Critical couplings of the tail 1/r⁶ with interior 4 − 3r² in four dimensions, from Birman–Schwinger traces

In the continuum in four dimensions, H = −∇² − g v(r) (ħ = 1, mass ½), with v(r) = 4 − 3r² for r < 1 and v(r) = 1/r⁶ beyond. Bound states with ℓ = 0 appear at couplings g₁ < g₂ < …. Bound the first two from the sums Tₙ = Σⱼ gⱼ⁻ⁿ, then repeat for ℓ = 1 and for ℓ = 2.

Bounds are rounded outwards (lower ones down, upper ones up). Percentages come from the printed numbers.

At zero energy and r < 1 the radial function is f, with f″ + 3f′/r = −g v f and f(0) = 1, and for r > 1 the decaying radial function is h/r², with h″ − h′/r = −g v h and h(∞) = 1. They match when the Jost function D(g) = f h + (f′h − f h′)/2, at r = 1, vanishes. In f = Σ(−g)ⁿfₙ and h = Σ(−g)ⁿhₙ, each order multiplies by v and then turns r^p into r^(p+2)/((p + 2)(p + 4)) inside, and r^(−p) into r^(2−p)/((p − 2)p) outside. With D = Σ(−g)ⁿdₙ:

f₁ = r²/2 − r⁴/8 and h₁ = 1/(24r⁴), so at r = 1, f₁ = 3/8, f₁′ = 1/2, h₁′ = −1/6
d₁ = 5/8 + 1/8 = 3/4 = 0.75
f₂ = r⁴/12 − r⁶/24 + 3r⁸/640 and h₂ = 1/(1920r⁸), so at r = 1, f₂ = 89/1920, f₂′ = 29/240, h₂′ = −1/240
d₂ = 41/384 + 11/192 + 1/384 = 1/6 ≈ 0.1666667
f₃ = r⁶/144 − r⁸/192 + 23r¹⁰/19200 − 3r¹²/35840 and h₃ = 1/(322560r¹²), so at r = 1, f₃ = 4597/1612800, f₃′ = 59/5376, h₃′ = −1/26880
d₃ = 1921/230400 + 383/46080 + 17/15360 + 1/46080 = 4/225 ≈ 0.01777778
d₄ = 1051/940800, d₅ = 18839/406425600, d₆ ≈ 1.366121×10⁻⁶

Decimals are shown rounded, and later steps use unrounded values. D is the determinant Π(1 − g/gⱼ) of a positive kernel, so T₁ = d₁, T₂ = d₁T₁ − 2d₂, and so on by Newton's identities:

T₂ = 9/16 − 1/3 = 11/48 ≈ 0.2291667
T₃ = 11/64 − 1/8 + 4/75 = 481/4800 ≈ 0.1002083
T₄ = 481/6400 − 11/288 + 1/75 − 1051/235200 = 129341/2822400 ≈ 0.04582660
T₅ ≈ 0.02113655, T₆ ≈ 0.009766685

Positivity means Tₙ^(−1/n) < g₁ < Tₙ₋₁/Tₙ. By Bonferroni's inequalities, the first zero of D cut off at order n is a lower bound for odd n and an upper one for even n. A validated node count gives 2.1629863 < g₁ < 2.1629864, and brackets give each printed bound's relative error, from the middle of that interval.

n | Tₙ^(−1/n) | Tₙ₋₁/Tₙ | zero at order n
1 | 1.33 (39%) | none | 1.33 (39%)
2 | 2.088 (3.5%) | 3.28 (52%) | none
3 | 2.152 (0.51%) | 2.29 (5.9%) | 2.083 (3.7%)
4 | 2.1613 (0.078%) | 2.187 (1.1%) | 2.1719 (0.41%)
5 | 2.16268 (0.014%) | 2.1682 (0.24%) | 2.16242 (0.026%)
6 | 2.162928 (0.0027%) | 2.1642 (0.056%) | 2.163014 (0.0013%)

Four traces also define a 2×2 Ritz problem, (T₁ − gT₂)(T₃ − gT₄) = (T₂ − gT₃)², or g² − (9657300/389677)g + 49.19151 = 0. Its roots G₁ ≈ 2.17595 and G₂ ≈ 22.607 give g₁ ≤ 2.176, 1.8 times closer than T₃/T₄, and g₂ ≤ 22.7. Taking G₂⁻⁴ ≈ 3.83×10⁻⁶ out of T₄ raises that trace's bound from 2.161327 to g₁ ≥ 2.161372, which removes 2.7% of its error. Taking G₁⁻² ≈ 0.21120 out of T₂ gives g₂ ≥ 7.46, which is 20% below the node count's g₂ ≈ 9.2881.

For ℓ = 1, the divisors are (p + 2)(p + 6) and (p − 2)(p + 2), and D = f h + (f′h − f h′)/4:
f₁ = r²/3 − 3r⁴/32 and h₁ = 1/(32r⁴), so at r = 1, f₁ = 23/96, f₁′ = 7/24, h₁′ = −1/8
d₁ = 5/16 + 1/16 = 3/8 = 0.375
f₂ = r⁴/24 − 11r⁶/480 + 3r⁸/1024 and h₂ = 1/(3072r⁸), so at r = 1, f₂ = 111/5120, f₂′ = 101/1920, h₂′ = −1/384
d₂ = 107/3072 + 53/3072 + 1/1024 = 163/3072 ≈ 0.05305990
f₃ = r⁶/360 − 13r⁸/5760 + 103r¹⁰/179200 − 3r¹²/65536 and h₃ = 1/(589824r¹²), so at r = 1, f₃ = 36121/34406400, f₃′ = 19661/5160960, h₃′ = −1/49152
d₃ = 7381/3686400 + 217/122880 + 19/73728 + 1/147456 = 7433/1843200 ≈ 0.004032661
d₄ ≈ 0.0001928402
T₂ = 9/64 − 163/1536 = 53/1536 ≈ 0.03450521
T₃ = 53/4096 − 163/8192 + 7433/614400 = 1579/307200 ≈ 0.005139974
T₄ = 1579/819200 − 8639/4718592 + 7433/4915200 − 4458677/5780275200 = 242059/289013760 ≈ 0.0008375345
Then g² − 55.12951g + 297.1329 = 0, so 5.878 ≤ g₁ ≤ 6.06 and, from T₂, 11.7 ≤ g₂ ≤ 49.1.

For ℓ = 2, the divisors are (p + 2)(p + 8) and (p − 2)(p + 4), and D = f h + (f′h − f h′)/6:
f₁ = r²/4 − 3r⁴/40 and h₁ = 1/(40r⁴), so at r = 1, f₁ = 7/40, f₁′ = 1/5, h₁′ = −1/10
d₁ = 5/24 + 1/24 = 1/4 = 0.25
f₂ = r⁴/40 − 7r⁶/480 + 9r⁸/4480 and h₂ = 1/(4480r⁸), so at r = 1, f₂ = 167/13440, f₂′ = 1/35, h₂′ = −1/560
d₂ = 11/640 + 13/1600 + 1/1920 = 31/1200 ≈ 0.02583333
f₃ = r⁶/720 − r⁸/840 + 29r¹⁰/89600 − r¹²/35840 and h₃ = 1/(967680r¹²), so at r = 1, f₃ = 797/1612800, f₃′ = 23/13440, h₃′ = −1/80640
d₃ = 419/537600 + 1027/1612800 + 53/537600 + 1/322560 = 17/11200 ≈ 0.001517857
d₄ = 247/4233600
T₂ = 1/16 − 31/600 = 13/1200 ≈ 0.01083333
T₃ = 13/4800 − 31/4800 + 51/11200 = 9/11200 ≈ 0.0008035714
T₄ = 9/44800 − 403/1440000 + 17/44800 − 247/1058400 = 14209/211680000 ≈ 0.00006712491
Then g² − (512850/5173)g + 757800/739 = 0, so 11.04 ≤ g₁ ≤ 11.74 and, from T₃, 17.5 ≤ g₂ ≤ 87.5.

In these two cases node counts give g₁ ≈ 5.9073 and 11.185, and g₂ ≈ 16.068 and 24.389, so g₂/g₁ goes from 4.29 to 2.72 and 2.18. Bargmann's 1/T₁ now falls short of g₁ by 55% and 64%, and T₂^(−1/2) by 8.9% and 14%. These intervals don't order the second ℓ = 0 level and the first ℓ = 2 level, which the node count puts at g ≈ 9.2881 and 11.185.